Band bottom of a hexagonal array of quantum dots with plane group p31m

A particle in the infinite continuum has H = −∇²/(4π²) + V. The cell is spanned by two unit vectors 120° apart. With centres in fractional coordinates, V = −3 in discs of radius 0.12 centred at (0, 1/4), (1/4, 0) and (3/4, 3/4); and V = 0 elsewhere. Bound its least energy E₀.

Bounds are rounded outwards (lower ones down, upper ones up), and each term in a sum's upper bound is rounded up. Percentage widths come from the printed numbers.

The discs fill f = 3×π×0.12²/(√3/2) ≈ 0.156712 of the cell. So ⟨V⟩ ≈ −0.47014, its variance is σ² ≈ 1.189, and −3 ≤ E₀ ≤ −0.470. Wave vectors are listed in the reciprocal basis, so exp(2πi G·r) is periodic for integers G = (h, j), and |G|² = (4/3)[h² + hj + j²]. The ground state is periodic, and every wave but the constant has kinetic energy t = |G|² ≥ 4/3. Temple's bound fails, since 4/3 − 3 doesn't exceed ⟨V⟩. Capping all those t at 4/3 lowers H to 4/3 + V minus 4/3 times the projector on the constant. So E is a lower bound if 4/3 + V − E is positive, with harmonic mean at least 4/3. At E = −1.983 that mean is 1/(0.156712/(4/3 − 1.017) + 0.843288/(4/3 + 1.983)) ≈ 1.3339.

The Fourier coefficients are V(G) = V f F S, where F = 2J₁(x)/x at x = 2π|G| × radius, and S is the mean of exp(−2πi G·r) over the centres. Let w sum |V(G)|² over a set of equivalent G, so that by Parseval the w total σ². Off the constant, H ≥ t − 3, so by the Schur complement any E below −5/3 with Σ w/(t − 3 − E) ≤ ⟨V⟩ − E is a lower bound. Try E = −1.778, with F and w calculated from unrounded values:

G | count | t | x | F | S | w | w/(t − 1.222) ≤
(1, 0) | 6 | 4/3 | 0.87 | 0.908 | 0.333 | 0.12154 | 1.0917
(1, 1) | 6 | 4 | 1.51 | 0.741 | −0.333 − 0.667i | 0.4050 | 0.1458
(2, 0) | 6 | 16/3 | 1.74 | 0.666 | −0.333 | 0.06535 | 0.0159
(2, 1) | 12 | 28/3 | 2.30 | 0.468 | −0.333 − 0.667i | 0.3230 | 0.0399
(3, 0) | 6 | 12 | 2.61 | 0.358 | 0.333 | 0.0189 | 0.0018
(2, 2) | 6 | 16 | 3.02 | 0.221 | −0.333 | 0.00719 | 0.0005
(3, 1) | 12 | 52/3 | 3.14 | 0.182 | 0.333 | 0.00976 | 0.0007
(4, 0) | 6 | 64/3 | 3.48 | 0.083 | 1 | 0.00916 | 0.0005

The remaining 0.2291, or 19% of σ², has t ≥ 76/3 and adds at most 0.0096. The total, 1.3064, is under ⟨V⟩ − E ≥ 1.3078, so E₀ ≥ −1.778, which beats −1.983.

In real space, cut out a disc of radius 0.216 around each dot, with a free (Neumann) wall, which can only lower the energy. These don't overlap, and H ≥ 0 between them. At E = −1.14 the radial solution J₀(qr) has q ≈ 8.569, no node, and u′/u ≈ −5.11 at r = 0.12. The outer solution, with decay rate 6.709 and no slope at the wall, has the lower value −5.12 there. Joined, they make a positive u with Hu ≥ Eu, so E₀ ≥ −1.14, which is better than −1.778.

Now keep all waves below t = Λ, and write [g] for a function's matrix in them. Schur's bound subtracts ([V²] − [V]²)/(Λ − 3 − E) from [V]. Capping the kinetic energy at Λ replaces [V] by [1/(Λ + V − E)]⁻¹ − Λ + E, since a positive g is at least [1/g]⁻¹. Either way, E is a lower bound if t plus that matrix has no eigenvalue below E.

waves | Λ | Ritz (upper) | Schur | capped | width/(⟨V⟩ − E₀) | time
1 | 4/3 | −0.47 | −2.32 | −1.99 | 461% | 3 ms
7 | 4 | −0.55 | −1.23 | −1.08 | 161% | 3 ms
19 | 28/3 | −0.70 | −0.89 | −0.85 | 45% | 3 ms
73 | 28 | −0.796 | −0.812 | −0.811 | 4.5% | 11 ms
199 | 76 | −0.7995 | −0.8026 | −0.8026 | 0.94% | 0.1 s
595 | 676/3 | −0.80013 | −0.80081 | −0.80080 | 0.20% | 1.8 s

So −0.80080 ≤ E₀ ≤ −0.80013. The table's percentages take ⟨V⟩ − E₀ as 0.32999. From 73 waves on, the width falls about as Λ^−1.5. The Ritz state has kinetic energy 0.40, and 40% of its weight in the discs, which fill 16%.

Second-order perturbation theory has Σw/t ≈ 0.0912 + 0.1013 + 0.0123 + 0.0346 + 0.0016 + 0.0004 + 0.0006 + 0.0004, plus at most 0.0091. Its energy, in [−0.722, −0.712], is provably too high.

At other strengths:

V scaled by | ⟨V⟩ | capped, one wave | E₀ from 199 waves
−1 | 0.470 | 0.149 | [0.2973, 0.2983]
0.25 | −0.118 | −0.201 | [−0.1344, −0.1342]
1 | −0.470 | −1.983 | [−0.8026, −0.7995]
4 | −1.881 | −10.897 | [−7.033, −6.983]